Bose–Hubbard model on the three-dimensional Lieb lattice at filling 1

Each site of the infinite three-dimensional Lieb lattice (A sites at the corners of cubes and B sites on their edges) holds any number of bosons, n = b†b. An A site (1/4 of all) has 6 neighbours, and a B site has 2 neighbours.
H = −Σ_⟨ij⟩ K_ij + Σ u_i, with K_ij = b_i†b_j + h.c. and u = 4n(n − 1).
Bound e, the lowest energy per site at mean density ⟨n⟩ = 1.

Bounds and percentage ranges are rounded outwards (lower ends down, upper ends up). Gaps and other percentages come from the printed numbers.

Anderson's bound writes H as a sum of overlapping cluster Hamiltonians h, each at least its lowest level. A chemical potential handles the density: replacing u by v = u − 3.4n shifts e by −3.4. Each h conserves N = Σ n, so small N can be diagonalized (levels at or near the minimum are rounded down, to certified floors). For the tail of large N, h is bounded by a sum of one-site floors, since ±K_ij ≤ n_i + n_j.
A bond, from A to B, has h = −K₁₂ + (1/6)v₁ + ½v₂. On |0, 2⟩, |1, 1⟩, |2, 0⟩ it is [0.6, −√2, 0; −√2, −34/15, −√2; 0, −√2, 0.2]. For N = 0…4 the lowest levels are 0, −2.283, −3.3395, −3.334, −2.351. For whole n the floor is (2/3)n² − (67/30)n ≥ 2n − 6.7 on A and 2n² − 4.7n ≥ 2n − 5.4 on B, so h ≥ 2N − 12.1, which is at least −2.1 from N = 5 on. So e ≥ 3.4 + 3/2 × (−3.3395) ≥ −1.610.

For the star of bonds around an A site, let h be u − 1.45n at the centre, plus the mean of 3u − 4.35n − 6K over its 6 neighbours. For N = 0…11 the lowest levels are 0, −3.564, −5.809, −7.549, −8.897, −9.869, −10.424, −10.426, −9.582, −8.011, −5.85, −3.16. For whole n the floor is 4n² − 11.45n ≥ 2.4n − 11.7 on the centre and 2n² − 3.725n ≥ 2.4n − 4.25 on each of 6 tips, so h ≥ 2.4N − 37.2, which is at least −8.4 from N = 12 on. The stars add up to H with u replaced by u − 1.45n, so e ≥ 1.45 + 1/4 × (−10.426) ≥ −1.157.

Trial states bound e from above. The best Gutzwiller product of one-site states that was found has probabilities P(0), P(1), … ≈ 0.154, 0.572, 0.247, 0.026, 0.001, <0.001, … with |⟨b⟩| = 0.98 on A, and 0.161, 0.730, 0.106, 0.003, <0.001, … with |⟨b⟩| = 0.77 on B. From its unrounded amplitudes, on-site energy 1.351 and hopping −2.25 give e ≤ −0.899. Products of clusters of 2 and 1 sites, holding 1/6 of the bonds, give −0.914. Those of 4 sites, holding 1/2 of the bonds, give −0.949.

In the table, a cluster's bonds first have equal weights within a class, each with its share of its ends. Then each u, n and bond gets its own weight. The chemical potential is optimized for every entry. Sectors up to the listed N (lower for a row's smaller clusters) are certified one by one, on symmetric states, which hold the lowest level by Perron–Frobenius. A double star is a bond and every bond that touches it. An asterisk means that the tail's floor is reached, so a higher N could do better. Gaps from the reweighted bounds to −0.949 are relative to T = 2.26, the size of the hopping energy in the cluster product.
clusters | sites | N ≤ | states in the largest sector | e ≥ (equal) | e ≥ (reweighted) | gap | seconds
bonds | 2 | 24 | 25 | −1.609 | −1.609 | 29% | 0.1
stars | 7, 3 | 17 | 797 | −1.209 | −1.157 | 9.2% | 0.6
double stars | 8 | 24 | 64061 | −1.154 | −1.127* | 7.9% | 36

For the double stars, leaving the weights of n, of u or of the bonds unoptimized gives −1.135, −1.148 or −1.141. With all weights free, also making equivalent sites agree on every P(n) up to n = 4 gives −1.126. Thus −1.126 ≤ e ≤ −0.949, and the Gutzwiller bound is too high by 2.2% to 11% of T.

With the hopping scaled by s, using reweighted stars:
s | e ≥ | Gutzwiller e ≤ | its largest |⟨b⟩|
1/4 | −0.058 | 0.000 | 0
1/2 | −0.269 | −0.047 | 0.65
3/4 | −0.641 | −0.389 | 0.89
5/4 | −1.773 | −1.499 | 1.03
3/2 | −2.447 | −2.157 | 1.07
2 | −3.901 | −3.579 | 1.13
As e is concave in s, the true hopping energy at s = 1 is at least (−3.901 + 0.949)/1 = −2.952 and at most (−0.949 + 0.269)/0.5 = −1.36.